Gap of a frustration-free condensate with 3 modes

N bosons with annihilators a, b, c have the Hamiltonian H/N, where H = B₁†B₁ + 3B₂†B₂ + B₃†B₃ + 2B₄†B₄ and
B₁ = a² − ac
B₂ = 2ab − c²
B₃ = ac − 4b²
B₄ = 2b² − bc
Bound the least nonzero level Δ as N → ∞.

All bounds are rounded outwards (lower ones down, upper ones up). The percentage width comes from the printed bounds.

H is a sum of positive terms hᵢⱼ, one for each pair of particles. On monomials in the creation operators it acts by differentiation, and is an integer matrix. Two particles: H = [[2,−1,0,0], [−2,2,−8,0], [0,−4,48,−4], [0,0,−8,2]] on a²,ac,b²,bc; H = [[12,−12], [−6,6]] on ab,c². So a pair term has norm at most 49.353.

Upper bounds. A condensate φ on which every B vanishes has zero energy. Move one boson to an eigenvector of the weighted sum of ∇B∇Bᵀ/|φ|². That state is an eigenstate of H/N up to an error of order 1/√N, so each nonzero eigenvalue x is at least Δ. For example, by amplitudes a:b:c,
2:1:2 has [[20,8,−24], [8,120,−68], [−24,−68,58]]/9, x(9x² − 198x + 584) = 0, so Δ ≤ (33 − √505)/3 ≤ 3.510.

Lower bounds. H² sums products of pair terms that coincide (≥ 0), share one particle (T) or are disjoint (R ≥ 0). If T + tR ≥ κH for n particles and some fixed t, averaging over the n-subsets of N particles gives T + tR(n − 3)/(N − 3) ≥ κH(N − 2)/(n − 2). For large N the left side is at most H², so Δ ≥ κ/(n − 2). For n = 3, κ is the least generalized eigenvalue away from the zero mode. On the class of connected states on which H acts:
a³,a²b,a²c,ab²,abc,ac²,b³,b²c,bc²,c³: H = [[6,0,−2,0,0,0,0,0,0,0], [0,26,0,0,−1,−12,0,0,0,0], [−6,0,6,−8,0,−2,0,0,0,0], [0,0,−8,72,−4,0,0,0,−12,0], [0,−2,0,−8,16,0,−24,0,0,−36], [0,−12,−2,0,0,10,0,−8,0,0], [0,0,0,0,−4,0,144,−8,0,0], [0,0,0,0,0,−8,−24,52,−8,0], [0,0,0,−12,0,0,0,−8,10,0], [0,0,0,0,−6,0,0,0,0,18]], T = [[30,0,−16,8,0,4,0,0,0,0], [0,384,24,8,−38,−216,0,96,0,36], [−48,24,34,−224,0,−24,0,8,96,0], [24,8,−224,2624,−152,16,96,96,−768,144], [0,−76,0,−304,312,24,−2640,128,96,−576], [12,−216,−24,16,12,128,192,−96,0,0], [0,0,0,32,−440,64,13920,−1168,64,144], [0,96,8,96,64,−96,−3504,584,−96,0], [0,0,96,−768,48,0,192,−96,128,0], [0,12,0,48,−96,0,144,0,0,216]], κ = −15.90
That proves nothing.

Lower bounds on Δ as n grows. Knabe's version uses only the n-particle gap ε and the pair term's norm, and the other columns are κ/(n − 2):
n | largest matrix | gap ε of H ≥ | Knabe (ε − 49.353)/(n − 2) | t = 0 | t = 1 | t = 100 | seconds
3 | 10 | 1.967 | none | fails (≈ −16) | fails (≈ −16) | fails (≈ −16) | 0.01
4 | 15 | 5.099 | none | fails (≈ −7.0) | fails (≈ −5.7) | 1.62 | 0.02
5 | 21 | 8.151 | none | fails (≈ −4.4) | fails (≈ −3.2) | 2.97 | 0.02
7 | 36 | 14.65 | none | fails (≈ −2.3) | fails (≈ −1.1) | 3.30 | 0.02
10 | 66 | 24.95 | none | fails (≈ −1.0) | 0.365 | 3.409 | 0.03
15 | 136 | 42.54 | none | fails (≈ −0.035) | 1.44 | 3.455 | 0.08
25 | 351 | 77.79 | 1.23 | 0.749 | 2.29 | 3.481 | 0.7

So 3.481 ≤ Δ ≤ 3.510, a width of 0.83% of the upper bound. A worst state (uncertified) at n = 25, t = 100 has mean composition 45:11:44%, against 44:11:44% (100% in all before rounding) for the best condensate above.